Quenched free energy of a disordered copolymer at an interface

A directed polymer runs through four layers, and at each step stays, with weight x, or moves to an adjacent one. The new monomer gains the weight u in the first two layers or v in the last two. Steps are independently of type A with u = 6, B with u = 2 or C with u = 1, with probabilities 1/2, 1/4 and 1/4, and x = 4 and v = 1 throughout. Bound γ = lim ⟨ln Z⟩/N = −βf per step.

Bounds are rounded outwards (lower ones down, upper ones up), and the gaps between them come from the printed numbers.

The state is the layer. From the old state (row) to the new (column), the transfer matrices are A = [24 6 0 0; 6 24 1 0; 0 6 4 1; 0 0 1 4], B = [8 2 0 0; 2 8 1 0; 0 2 4 1; 0 0 1 4] and C = [4 1 0 0; 1 4 1 0; 0 1 4 1; 0 0 1 4].

By Jensen, averaging Z itself bounds γ from above: (1/2)A + (1/4)B + (1/4)C = [60 15 0 0; 15 60 4 0; 0 15 16 4; 0 0 4 16]/4 has the characteristic polynomial 16λ⁴ − 608λ³ + 7395λ² − 33060λ + 47025 and top eigenvalue 18.8787, so γ ≤ 2.9381. Multiplying each type's matrix by some c > 0 only adds ⟨ln c⟩ to γ, but can improve this annealed bound (Morita). Annealing shifts the types' frequencies to 0.79736, 0.13436 and 0.06828, and c = (1, 3, 5) counters that. It gives [92 23 0 0; 23 92 10 0; 0 23 40 10; 0 0 10 40]/4, with eigenvalue 29.1446, and subtracting (1/4) ln 3 + (1/4) ln 5 leaves γ ≤ 2.6953. Such weights on runs of 2 and 3 steps give 2.6933 and 2.6933. From below, ln Z is convex in the entries' logarithms, so each entry may be replaced by its geometric mean: [11.6518 2.91295 0 0; 2.91295 11.6518 1 0; 0 2.91295 4 1; 0 0 1 4] has eigenvalue 14.7052, and γ ≥ 2.6882.

End the product of matrices with the column e = (3, 4, 1, 1), which doesn't change γ. A step M after the k steps W multiplies Z by a weighted mean of the ratios of WMe's components to We's, whatever came earlier. So the mean logarithms of the least and greatest ratio bound γ.
k = 0: Ae = (96, 115, 29, 5): 5 to 32; Be = (32, 39, 13, 5): 5 to 13; Ce = (16, 20, 9, 5): 5 to 9. So ln 5 ≤ γ ≤ (1/2) ln 32 + (1/4) ln 13 + (1/4) ln 9, or 1.609 ≤ γ ≤ 2.924.
k = 1: AAe = (2994, 3365, 811, 49): 49/5 to 499/16; ABe = (1002, 1141, 291, 33): 33/5 to 167/16; ACe = (504, 585, 161, 29): 117/23 to 29/5; BAe = (998, 1141, 351, 49): 49/5 to 499/16; BBe = (334, 389, 135, 33): 33/5 to 167/16; BCe = (168, 201, 81, 29): 67/13 to 81/13; CAe = (499, 585, 236, 49): 49/5 to 499/16; CBe = (167, 201, 96, 33): 33/5 to 32/3; CCe = (84, 105, 61, 29): 21/4 to 61/9. So 2.022 ≤ γ ≤ 2.762.

Gaps are relative to the plain annealed bound's excess over the last row's midpoint, 0.245.
k | sequences | γ ≥ | γ ≤ | gap | time
1 | 9 | 2.022 | 2.762 | 302% | <0.01 s
2 | 27 | 2.384 | 2.738 | 144% | <0.01 s
3 | 81 | 2.557 | 2.721 | 67% | <0.01 s
4 | 243 | 2.630 | 2.709 | 32% | <0.01 s
5 | 729 | 2.662 | 2.702 | 16% | <0.01 s
6 | 2,187 | 2.676 | 2.698 | 9.0% | 0.01 s
7 | 6,561 | 2.684 | 2.696 | 4.9% | 0.04 s
8 | 19,683 | 2.6881 | 2.6948 | 2.7% | 0.1 s
10 | 177,147 | 2.6914 | 2.6939 | 1.0% | 1 s

The periodic chain ABCA = [25452 20448 1080 144; 19848 28206 2256 447; 4050 7776 938 376; 144 702 296 355] grows at 2.6919 per step, within the bounds. Long pure stretches, with eigenvalues 30.1161, 10.1733 and (9 + √5)/2, give 2.7140, above γ.